A donor near a hard surface in a strong magnetic field

A unit charge sits at the origin, and the electron is kept to −0.1 < z by a hard wall, with no image forces. In effective atomic units the nonrelativistic electron has H = ½(p + A)² − 50 − 1/r, with A = 50(−y, x, 0), so B = 100, and the lowest Landau level is at 0. In the 3D continuum, enclose E, the second level with L_z = −2.

Bounds, including those on constants and percentages, are rounded outwards (lower ones down, upper ones up), as are the least and greatest depths; even an exact value may get a small safety margin. Gaps and percentages come from the printed numbers.

The Landau level n costs 100n. Let Vₙ(z) be the attraction's element between levels 0 and n. A unit charge at the origin has V₀ = √50·[(3 − 4ζ² + 4ζ⁴)g + 6ζ − 4ζ³]/8, with ζ = √50·|z| and g = √π exp(ζ²) erfc ζ. That peaks at (3/8)√(50π) ≤ 4.7, where (Vₙ/V₀)² = 1/12, 3/128 and 5/512 for n = 1, 2, 3, and falls as 1/|z| − 0.03/|z|³. On n ≥ 1, a computed matrix norm gives 1/r ≤ 0.53n√B, so the attraction uses at most 0.53/√100 ≤ 0.054 of those levels' cost. Completing the square on them puts E between the second levels of the 1D wells V₀ and
  W = V₀ + Y/0.946,  Y = Σ Vₙχₙ over all n ≥ 1.
Freezing z gives χₙ = Vₙ/(100n), and Schur's test allows the smoothed χₙ = (100n + ½p_z²)⁻¹Vₙ, taken on the whole line. The table's Y is summed from unrounded Vₙ.
z | axial attraction | V₀ | V₁ | V₂ | frozen Y | smoothed Y
0 | ∞ | 4.70 | 1.36 | 0.72 | 0.022 | 0.018
0.05 | 20.0 | 4.53 | 1.22 | 0.60 | 0.017 | 0.015
0.1 | 10.0 | 4.14 | 0.946 | 0.41 | 0.010 | 0.0095
0.2 | 5.00 | 3.29 | 0.506 | 0.15 | 0.0027 | 0.0030
0.4 | 2.50 | 2.15 | 0.154 | 0.024 | 2.4e-4 | 2.9e-4
1 | 1.00 | 0.972 | 0.0155 | 5.8e-4 | 2.4e-6 | 2.5e-6
4 | 0.250 | 0.250 | 2.69e-4 | 7.1e-7 | 7.2e-10 | 7.2e-10

The nodes of u″ = −q²u, q² = 2(depth + ε), count the levels below ε. Take ε = −0.177 with the frozen W's greatest depth in each step, and ε = −0.093 with V₀'s least. Start from u(−0.1) = 0, and carry q and u′/u unrounded.
z | greatest | q | final u′/u | least | q | final u′/u
−0.1 to 0.2 | 4.73 | 3.02 | 2.37 | 3.29 | 2.53 | 2.67
0.2 to 0.3 | 3.3 | 2.50 | 1.39 | 2.62 | 2.25 | 1.69
0.3 to 0.5 | 2.64 | 2.22 | 0.260 | 1.8 | 1.85 | 0.722
0.5 to 0.7 | 1.81 | 1.81 | −0.401 | 1.34 | 1.58 | 0.179
0.7 to 0.9 | 1.36 | 1.54 | −0.970 | 1.07 | 1.40 | −0.214
0.9 to 1.3 | 1.08 | 1.34 | −3.11 | 0.755 | 1.15 | −0.865
1.3 to 2.7 | 0.759 | 1.08 | 0.449 (after a node) | 0.368 | 0.742 | 2.17 (after a node)
2.7 to 3.4 | 0.37 | 0.621 | 0.120 | 0.292 | 0.631 | 0.713
3.4 to 4 | 0.294 | 0.484 | −0.0227 | 0.249 | 0.559 | 0.359
4 to 4.7 | 0.25 | 0.382 | −0.130 | 0.211 | 0.486 | 0.148
4.7 to 5.4 | 0.213 | 0.268 | −0.199 | 0.184 | 0.427 | 0.0153
5.4 to 6.2 | 0.186 | 0.134 | −0.254 | 0.16 | 0.366 | −0.0939
6.2 to 7.3 | 0.162 | 0.173i | −0.305 | 0.136 | 0.293 | −0.215
7.3 to 9 | 0.137 | 0.283i | −0.346 | 0.11 | 0.184 | −0.442
Beyond 9 the depths 0.112 and 0 add a node if u′/u < −0.361 and −0.431. With 1 and 2 nodes, −0.177 ≤ E ≤ −0.093.

With fine steps, and χ₁ to χ_N smoothed and used in the trial f(z)(|0⟩ + Σχₙ|n⟩):
N | lower | upper | gap/binding | seconds
0 | −0.129400 | −0.129350 | 0.039% | 0.2
1 | −0.129400 | −0.129371 | 0.022% | 0.2
3 | −0.129400 | −0.129374 | 0.020% | 0.2
10 | −0.129400 | −0.129374 | 0.020% | 0.2
Relative gaps use the electron's binding energy at the best upper bound, 0.129374. The adiabatic approximation, which keeps V₀ alone, has its level between −0.129370 and −0.129350. So the fine steps account for a gap of at most 0.016%, and that approximation misses between 0.0030% and 0.039% of the binding.

The adiabatic state has ⟨V₀⟩ ≈ 0.255, ⟨z⟩ ≈ 5.8 and √⟨z²⟩ ≈ 6.26 (uncertified), and rms distance from the axis √(6/100) ≈ 0.245.

Varying L_z:
L_z | lower | upper
0 | −0.14267 | −0.14255
−1 | −0.133904 | −0.133868
−2 | −0.129400 | −0.129374
−3 | −0.126266 | −0.126244
−4 | −0.123833 | −0.123813
−5 | −0.121832 | −0.121813